Smearing bounds for a quantum plasma of two species

Point charges Z fill space on a rigid background of charge density −3/(4πr_s³), with Coulomb forces, in Hartree units. We bound the ground-state energy per particle, ε, at r_s = 0.04, 0.3, 4 and 20.

Species | Fixed share | Z | Mass | Statistics
A | 0.8 | 3 | 1 | Bose
B | 0.2 | 4 | 3 | Fermi, four flavours

Bounds are rounded outwards (lower ones down, upper ones up) unless marked ≈, and each species' trial energy is rounded up. Gaps come from the printed numbers.

Following Lieb and Narnhofer, smear each charge over a radius R, with a share Q(y) of it within yR. By Newton's theorem that lowers the repulsion, and with the self-energies Z²α/R added the electrostatic energy is positive. Here α = (1 + ∫₀¹Q²/y² dy)/2. The background costs ZβR²/(2r_s³) more, with β = ∫₀¹y² dQ. The best R = r_s∛(Zα/β) bounds the potential energy by −cZ^(5/3)/r_s, where c = (3/2)∛(α²β).

(a) The density ∝ (1 + y)(1 − y)/y has Q = 2y² − y⁴, so Q²/y² = 4y² − 4y⁴ + y⁶. Then 2α = 1 + 4/3 − 4/5 + 1/7 = 176/105, and β = 1 − 2/3 = 1/3. So ∛(α/β) = 1.360 and c ≤ 0.9246.

(b) The density ∝ (1 − y⁵)/y² has Q = (6/5)y − (1/5)y⁶, so Q²/y² = 36/25 − (12/25)y⁵ + (1/25)y¹⁰. Then 2α = 1 + 36/25 − 2/25 + 1/275 = 26/11, and β = 2/5 − 3/20 = 1/4. So ∛(α/β) = 1.678 and c ≤ 1.0563.

(c) The density ∝ (1 + 3y²)/y has Q = (2/5)y² + (3/5)y⁴, so Q²/y² = (4/25)y² + (12/25)y⁴ + (9/25)y⁶. Then 2α = 1 + 4/75 + 12/125 + 9/175 = 3152/2625, and β = 1/5 + 2/5 = 3/5. So ∛(α/β) = 1.000 and c ≤ 0.9004.

The uniform ball has α = β = 3/5 and c = 9/10, the best of these. Here ⟨Z^(5/3)⟩ = 0.8 × 6.2403 + 0.2 × 10.079 = 7.0080, which one radius for all would raise to ∛(⟨Z²⟩²⟨Z⟩) = ∛(10.4² × 3.2) = 7.0211. Ideal Fermi seas bound the kinetic energy by (0.2 × 0.036542)/r_s² ≈ 0.0073084/r_s². From above, fermions take the best of a Fermi sea, a polarized one and a polarized determinant of Gaussians on a bcc lattice while bosons take a Bogoliubov state or a bcc crystal of Gaussians. The species are either mixed but independent, or apart in neutral domains, and the table has each one's energy per particle.

r_s | 0.04 | 0.3 | 4 | 20
ε ≥, uniform balls of one radius | −153.5 | −20.99 | −1.580 | −0.3160
ε ≥, (a) | −157.5 | −21.52 | −1.620 | −0.3240
ε ≥, (b) | −180.5 | −24.60 | −1.851 | −0.3702
ε ≥, (c) | −153.2 | −20.96 | −1.578 | −0.3155
ε ≥, uniform balls with R ∝ ∛Z | −153.2 | −20.95 | −1.577 | −0.3154
A mixed | −38.8 (Bogoliubov) | −6.26 (Bogoliubov) | −0.988 (crystal) | −0.2287 (crystal)
B mixed | −34.8 (sea) | −13.68 (crystal) | −1.313 (crystal) | −0.2747 (crystal)
ε ≤, mixed | −38.0 | −7.74 | −1.053 | −0.2379
A apart | −42.1 (Bogoliubov) | −6.86 (Bogoliubov) | −1.071 (crystal) | −0.2504 (crystal)
B apart | −34.0 (sea) | −19.59 (crystal) | −2.040 (crystal) | −0.4321 (crystal)
ε ≤, apart | −40.4 | −9.40 | −1.264 | −0.2867
best gap/(0.9⟨Z^(5/3)⟩/r_s) | 72% | 55% | 20% | 9.1%